The saturation field of the spin-1 Heisenberg J₁–J₃ chain with biquadratic exchange

Each site n ∈ ℤ has a spin Sₙ of length 1 (ħ = 1), and

H = H₀ − h Sᶻ_total, with H₀ = Σₙ [Sₙ·Sₙ₊₁ − 1.5 Sₙ·Sₙ₊₃ − (Sₙ·Sₙ₊₁)² + 1.5 (Sₙ·Sₙ₊₃)²].

Bracket h_sat, the least h at which the polarized state is a ground state.

Bounds and percentage ranges are rounded outwards (lower ends down, upper ends up), but values after ≈ are rounded to the nearest. Excesses come from the printed numbers.

The polarized state has ⟨H₀⟩ = 1 − 1.5 × 1 − 1 + 1.5 × 1 = 0 per site. A magnon (one spin lowered by a step) of momentum k costs h + T(k), with T(k) = 1 + 2 cos k − 3 cos 3k.

With u = cos k, h + T = h − 12u³ + 11u + 1. This is h at k = 0 and h + 2 at k = π. Over all k, the largest root in h occurs at k ≈ 0.686π. Below it a magnon lowers the energy, so h_sat ≥ h₁ = (−9 + 11√11)/9 ≈ 3.05365.

N magnons that change H₀ by E prove h_sat ≥ −E/N. A site named twice is lowered twice. On Bloch sums of the magnon pairs S₁S₁, S₁S₂, S₁S₄ and S₁S₅ with momentum 0, H₀ changes by [[4, 4, −6, 0], [4, 2, 0, −3], [−6, 0, 2, 2], [0, −3, 2, 2]], with lowest level at most −5.2269, so h_sat ≥ 2.6134, not yet above h₁. Each row below limits the span from the first magnon to the last, in sites, which cramps the larger N.

N | greatest span | states | momentum | mean span | h_sat ≥ | above h₁?
2 | 48 | 49 | 0 | 4.2 | 3.2862 | yes
3 | 24 | 324 | 0.69π | 7.6 | 3.3150 | yes
4 | 12 | 430 | 0 | 6.6 | 3.2882 | yes
5 | 8 | 378 | 0.74π | 6.3 | 2.7858 | no
6 | 6 | 216 | 0 | 5.8 | 2.2679 | no

The three magnons favour S₁S₄S₇ (6.7%), S₁S₁S₄ (5.2%) and S₁S₄S₄ (5.2%), with the rest spread over other configurations. A matrix-product state of bond dimension 16 has ⟨H₀⟩ ≤ −2.46442 and ⟨Sᶻ⟩ ≥ 0.33333 per site, which gives h_sat ≥ (0 + 2.46442)/(1 − 0.33333) ≥ 3.6966.

From above, H is the sum of the translates of

K = (1/3) (S₁·S₂ + S₂·S₃ + S₃·S₄) − (3/2) S₁·S₄ − (1/3) [(S₁·S₂)² + (S₂·S₃)² + (S₃·S₄)²] + (3/2) (S₁·S₄)² − h[(1/4) (Sᶻ₁ + Sᶻ₂ + Sᶻ₃ + Sᶻ₄)],

whose polarized state lies below all its states with 1, 2, 3 and 4 magnons beyond h ≈ 4.120, 6.0595, 4.040 and 3.284 respectively (no larger number needs more than the highest of these), so h_sat ≤ 6.060. Longer runs of sites, and added terms that cancel between translates, give these upper bounds:

cluster | equal shares | best terms added | excess over 3.6966 | time
S₁…S₄ | 6.060 | 4.102 | 11% | 0.1 s
S₁…S₅ | 5.050 | 3.980 | 7.7% | 0.3 s

So 3.6966 ≤ h_sat ≤ 3.980, which exceeds h₁ by 21.0 to 30.4%. The lower bound comes from the matrix-product state, and the upper from the row S₁…S₅, by separate certificates that are not printed.

With coupling g on (Sₙ·Sₙ₊₃)², and 2, 3 and 4 magnons kept within spans of only 32, 16 and 10 sites, which can understate or hide their binding:

g | h₁ | reached at | from 2 to 4 magnons | best upper bound on S₁…S₅
0.375 | (−9 + 11√11)/9 ≈ 3.0537 | k ≈ 0.686π | 3.3874 (N = 2) | 4.0158
0.75 | (−9 + 11√11)/9 ≈ 3.0537 | k ≈ 0.686π | 3.3398 (N = 2) | 4.0005
2.25 | (−9 + 11√11)/9 ≈ 3.0537 | k ≈ 0.686π | 3.2696 (N = 3) | 3.9665
3 | (−9 + 11√11)/9 ≈ 3.0537 | k ≈ 0.686π | 3.2548 (N = 3) | 3.9572
4.5 | (−9 + 11√11)/9 ≈ 3.0537 | k ≈ 0.686π | 3.2363 (N = 3) | 3.9451